Order of two Bloch levels at Γ in a simple cubic lattice with space group Pn3̄

A particle in the infinite continuum has H = −∇² + V, with

V = C₁ + 0.6 C₂ + 0.1 C₃
C₁ = cos x cos y cos z
C₂ = cos 2x sin y sin z + cyclic
C₃ = cos(3x + y) − cos(3x − y) + cyclic

Lengths are in units of a/2π and energies of (2πħ/a)²/2m, for a cube of side a. Reciprocal vectors G = (h, j, l) have integer entries, and |G|² = h² + j² + l².

At Bloch vector k = (0, 0, 0), sector A is odd under (x, y, z) → (−x, y + π, z + π), (−x + π, −y + π, z) and (x + π, y + π, −z). Sector B is odd under (−x, y + π, z + π) and (−y, −z, −x). Bound their lowest levels, E_A and E_B, and Δ = E_B − E_A. “+ cyclic” adds the two images, under x → y → z → x, of all the terms before it in its sum.

Bounds are rounded outwards (lower ones down, upper ones up), and each term in a sum's upper bound is rounded up. Percentages, and bounds on Δ for this V, come from the printed numbers.

Term by term V ≥ −(1×1 + 0.6×3 + 0.1×6) = −3.4, and subdividing the cell proves V ≥ v = −1.21.

Sector A has symmetrized waves of kinetic energy 1, 2, 3, …, of which eleven are needed.

function | kinetic energy t | mean square
f₁ = cos y | 1 | 1/2
f₂ = cos x cos z | 2 | 1/4
f₃ = sin x cos y sin z | 3 | 1/8
f₄ = sin 2y sin z | 5 | 1/4
f₅ = cos x cos 2y cos z | 6 | 1/8
f₆ = cos 2x sin 2y sin z | 9 | 1/8
f₇ = sin x sin 2y cos 2z | 9 | 1/8
f₈ = sin x cos 3y sin z | 11 | 1/8
f₉ = sin x cos y sin 3z | 11 | 1/8
f₁₀ = sin 3x sin 2y | 13 | 1/4
f₁₁ = sin 4y sin z | 17 | 1/4

C₁f₁ = (1/2) f₂ + (1/2) f₅
C₂f₁ = (1/2) f₃ + (1/2) f₆ + (1/2) f₇ + (1/2) f₈
C₃f₁ = −f₄ − 2 f₉ − f₁₀ − f₁₁
Vf₁ = 0.5 f₂ + 0.3 f₃ − 0.1 f₄ + 0.5 f₅ + 0.3 f₆ + 0.3 f₇ + 0.3 f₈ − 0.2 f₉ − 0.1 f₁₀ − 0.1 f₁₁

So f₁ has energy θ = 1, and squared couplings (after normalization) w₂ = 0.5²/2 = 0.125, w₃ = 0.3²/4 = 0.0225, w₄ = 0.1²/2 = 0.005, w₅ = 0.5²/4 = 0.0625, w₆ = 0.3²/4 = 0.0225, w₇ = 0.3²/4 = 0.0225, w₈ = 0.3²/4 = 0.0225, w₉ = 0.2²/4 = 0.01, w₁₀ = 0.1²/2 = 0.005 and w₁₁ = 0.1²/2 = 0.005. Orthogonal to f₁, H ≥ t + v ≥ 2 − 1.21 = 0.79. By the Schur complement, any E below 0.79 with Σ w/(t + v − E) ≤ θ − E is a lower bound. At E = 0.5 the sum is 0.125/0.29 + 0.0225/1.29 + 0.005/3.29 + 0.0625/4.29 + 0.045/7.29 + 0.0325/9.29 + 0.005/11.29 + 0.005/15.29 ≤ 0.432 + 0.018 + 0.002 + 0.015 + 0.007 + 0.004 + 0.001 + 0.001 = 0.480, and θ − E = 0.5, so E_A ≥ 0.5. Temple's inequality gives nothing from f₁, since 0.79, the bound on the sector's second level, doesn't exceed θ. V averages 0 in f₂, so f₁ + u f₂ has energy (1 + 0.5 u + u²)/(1 + 0.5 u²), and u = −0.45 gives E_A ≤ 0.89.

Sector B starts at t = 1, 3, 5, …, of which ten are needed.

function | t | mean square
g₁ = sin x + sin y + sin z | 1 | 3/2
g₂ = sin x sin y sin z | 3 | 1/8
g₃ = sin(2x + y) − sin(2x − y) + cyclic | 5 | 3
g₄ = sin(2x + z) − sin(2x − z) + cyclic | 5 | 3
g₅ = sin 2x cos y cos z + cyclic | 6 | 3/8
g₆ = sin 3x + sin 3y + sin 3z | 9 | 3/2
g₇ = cos 2x cos 2y sin z + cyclic | 9 | 3/8
g₈ = sin 3x sin y sin z + cyclic | 11 | 3/8
g₉ = sin(3x + 2y) + sin(3x − 2y) + cyclic | 13 | 3
g₁₀ = sin(4x + y) − sin(4x − y) + cyclic | 17 | 3

C₁g₁ = (1/2) g₅
C₂g₁ = −(3/2) g₂ + (1/4) g₃ + (1/4) g₄ − g₇ + (1/2) g₈
C₃g₁ = −(1/2) g₃ − g₆ − 2 g₈ + (1/2) g₉ + (1/2) g₁₀
Vg₁ = −0.9 g₂ + 0.1 g₃ + 0.15 g₄ + 0.5 g₅ − 0.1 g₆ − 0.6 g₇ + 0.1 g₈ + 0.05 g₉ + 0.05 g₁₀

Here θ = 1, and w₂ = 0.9²/12 = 0.0675, w₃ = 0.1²×2 = 0.02, w₄ = 0.15²×2 = 0.045, w₅ = 0.5²/4 = 0.0625, w₆ = 0.1² = 0.01, w₇ = 0.6²/4 = 0.09, w₈ = 0.1²/4 = 0.0025, w₉ = 0.05²×2 = 0.005 and w₁₀ = 0.05²×2 = 0.005. E must stay below 3 − 1.21 = 1.79. At E = 0.86 the sum is 0.0675/0.93 + 0.065/2.93 + 0.0625/3.93 + 0.1/6.93 + 0.0025/8.93 + 0.005/10.93 + 0.005/14.93 ≤ 0.073 + 0.023 + 0.016 + 0.015 + 0.001 + 0.001 + 0.001 = 0.130, and θ − E = 0.14, so E_B ≥ 0.86. Temple's inequality, with variance Σw = 0.3075, gives 1 − 0.3075/0.79 ≥ 0.61. V averages 0 in g₂, so g₁ + u g₂ has energy (1 − 0.15 u + 0.25 u²)/(1 + (1/12) u²), and u = 0.44 gives E_B ≤ 0.97.

So far −0.03 ≤ Δ ≤ 0.47, which leaves the order open. Now let P project on a sector's n functions of least kinetic energy, listed above or not. Ritz's upper bound ignores the rest. Schur's lower bound keeps the couplings to them, but lowers V to −1.21 among them. Aronszajn's lowers W = V + 1.21 ≥ 0 to WP(PWP)⁻¹PW, and also bounds the second level, which Temple's inequality needs.

sector | n | Ritz (upper) | Schur | Aronszajn | Temple | (upper − best lower)/splitting | time
A | 1 | 1.00 | 0.50 | 0.58 | −0.24 | 611% | 3 ms
A | 3 | 0.878 | 0.848 | 0.849 | 0.742 | 42% | 2 ms
A | 7 | 0.876 | 0.849 | 0.850 | 0.752 | 38% | 3 ms
A | 17 | 0.8583 | 0.8539 | 0.8540 | 0.8230 | 6.3% | 5 ms
A | 38 | 0.854530 | 0.854474 | 0.854475 | 0.853707 | 0.080% | 12 ms
A | 86 | 0.85447903 | 0.85447822 | 0.85447822 | 0.85445838 | 0.0012% | 31 ms
B | 1 | 1.00 | 0.87 | 0.88 | 0.65 | 175% | 4 ms
B | 4 | 0.948 | 0.917 | 0.918 | 0.866 | 44% | 5 ms
B | 9 | 0.92363 | 0.92316 | 0.92316 | 0.92058 | 0.68% | 5 ms
B | 20 | 0.923218 | 0.923204 | 0.923204 | 0.923073 | 0.020% | 6 ms
B | 46 | 0.92320474 | 0.92320470 | 0.92320470 | 0.92320426 | 5.8×10⁻⁵% | 18 ms

Hence 0.06872567 ≤ Δ ≤ 0.06872652, and A is lower. Among all the levels at this k (uncertified), E_A is shared by bands 2 to 4 and E_B is band 5.

First-order perturbation theory gives Δ = 0, missing the splitting. Second order gives 1 − 0.125/1 − 0.0225/2 − 0.005/4 − 0.0625/5 − 0.045/8 − 0.0325/10 − 0.005/12 − 0.005/16 ≈ 0.84040 for A, which is provably too low, by about 20% of |Δ|. For B it gives 1 − 0.0675/2 − 0.065/4 − 0.0625/5 − 0.1/8 − 0.0025/10 − 0.005/12 − 0.005/16 ≈ 0.92402, which is provably too high, by about 1.2% of |Δ|.

With λV in place of V, the two unrounded second-order sums predict Δ ≈ 0.08363 λ².

λ | predicted | certified Δ
−1 | 0.0836 | [0.0735, 0.0736]
0.25 | 0.00523 | [0.00512, 0.00513]
0.5 | 0.0209 | [0.0196, 0.0197]
1 | 0.0836 | [0.0687, 0.0688]
2 | 0.335 | [0.188, 0.189]
4 | 1.34 | [0.329, 0.330]